A one-dimensional cluster A₂B₂ with contact forces

The real line holds two bosons A of mass 5 and two bosons B of mass 1. H = Σpᵢ²/2mᵢ + Σgᵢⱼδ(xᵢ − xⱼ) over six pairs (ħ = 1), where g(AA) = 1, g(AB) = −2 and g(BB) = 1. Is A₂B₂ stable, and where is the bottom E of its spectrum?

Decimal bounds, including those on the margin of stability, are rounded outwards (lower ones down, upper ones up). Percentages come from the printed bounds.

A pair of reduced mass μ has the cusp exp(−κ|x|), with κ = −μg: κ(AA) = −1 × 5/2 = −5/2, κ(AB) = 2 × 5/6 = 5/3 and κ(BB) = −1 × 1/2 = −1/2. So AB is bound at −½ × 5/3 × 2 = −5/3.

Hall–Post: the internal kinetic energy is the sum of the pairs' relative ones with weights (mᵢ + mⱼ)/12, and each weight divides that pair's energy. Dropping the AA and BB repulsion leaves E ≥ −4 × (5/3)/(1/2) = −40/3 ≥ −13.3334.

Barta: E is at least the least Hψ/ψ of any positive ψ. The product ψ of the six cusps cancels every δ, and decays in each gap at the rate a = Σκ of the pairs spanning it. With vᵢ = −∂ᵢ ln ψ/mᵢ, the four orderings up to reflection have
ordering | a | v | Hψ/ψ = −Σ½mv² | probability
AABB | 5/6, 20/3, 17/6 | −1/6, −7/6, 23/6, 17/6 | −5/72 − 245/72 − 529/72 − 289/72 = −89/6 | 17/985
ABAB | 5/6, 1/3, 17/6 | −1/6, 1/2, −1/2, 17/6 | −5/72 − 1/8 − 5/8 − 289/72 = −29/6 | 68/197
ABBA | 5/6, 1/3, 5/6 | −1/6, 1/2, −1/2, 1/6 | −5/72 − 1/8 − 1/8 − 5/72 = −7/18 | 578/985
BAAB | 17/6, 1/3, 17/6 | −17/6, 1/2, −1/2, 17/6 | −289/72 − 5/8 − 5/8 − 289/72 = −167/18 | 10/197
The least value, in AABB, proves E ≥ −89/6 ≥ −14.8334. The probabilities go as 1/Πa, halved for ABBA and BAAB with no separate mirror image, and averaging gives E ≤ −3101/1182 ≤ −2.6235.

The v need not be a gradient. Squaring ∂ᵢ + mᵢvᵢ proves E ≥ −max Σ½mv² whenever the separation speeds of two neighbours, before and after their exchange, add up to at least −2g: −2 for AA, 4 for AB and −2 for BB. The optimum rounds to this, with v reversed and negated in mirror images.
ordering | v | Σ½mv²
AABB | 0, −0.88, 2.71, 1.71 | 7.0701
ABAB | −1.03, 0.05, 0.46, 2.79 | 7.07455
ABBA | −1.17, 0.5, −0.5, 1.17 | 7.0945
BAAB | −2.44, 0.48, −0.49, 2.43 | 7.1055
In AABB, for instance, AA has 2 × (−0.88) = −1.76, AB has 3.59 + 0.41 = 4 with ABAB and BB has 2 × (−1) = −2. Hence E ≥ −7.1055.

For an upper bound, let the rate in a gap depend freely on the two groups that it separates: a = 3.1 for A–AB₂, 2.6 for B–A₂B, 5.8 for A₂–B₂ and 2.7 for AB–AB.
ordering | probability | v | Σ½mv² | contacts Σga
AABB | 0.1876 | −0.62, −0.54, 3.2, 2.6 | 10.19 | 3.1 − 11.6 + 2.6 = −5.9
ABAB | 0.4031 | −0.62, 0.4, 0.02, 2.6 | 4.422 | −6.2 − 5.4 − 5.2 = −16.8
ABBA | 0.1690 | −0.62, 0.4, −0.4, 0.62 | 2.082 | −6.2 + 2.7 − 6.2 = −9.7
BAAB | 0.2403 | −2.6, −0.02, 0.02, 2.6 | 6.762 | −5.2 + 2.7 − 5.2 = −7.7
The unrounded entries give E ≤ −5.6971, and sums of 3, 8 and 24 such functions, with identical particles told apart and then symmetrized, give −5.8419, −5.9973 and −6.0341 (1.5 s).

Against E ≤ −6.0341, relative gaps are 121% for Hall–Post, 146% for Barta and 17% for the unrounded v, whose bound is −7.0839 (10 ms). Dropping the AA repulsion lowers that to −7.868. Dropping the BB repulsion lowers that to −8.192. Uncertified, the optimum's multipliers (and the trial state) give probability 0.290 (0.403) to ABAB, 0.307 (0.243) to BAAB and 0.334 (0.229) to AABB, the trial state's three likeliest orderings, while ⟨δ⟩ is under 0.01 (1.03) for AA, 1.89 (1.75) for AB and 0.94 (0.95) for BB.

The same bound on the fragments gives thresholds of at least −4.0145 for B + A₂B, −10/3 for AB + AB, at least −2.7071 for A + AB₂ and 0 for A₂ + B₂. So A₂B₂ is stable, by at least 2.0196, or about 33% of |E|.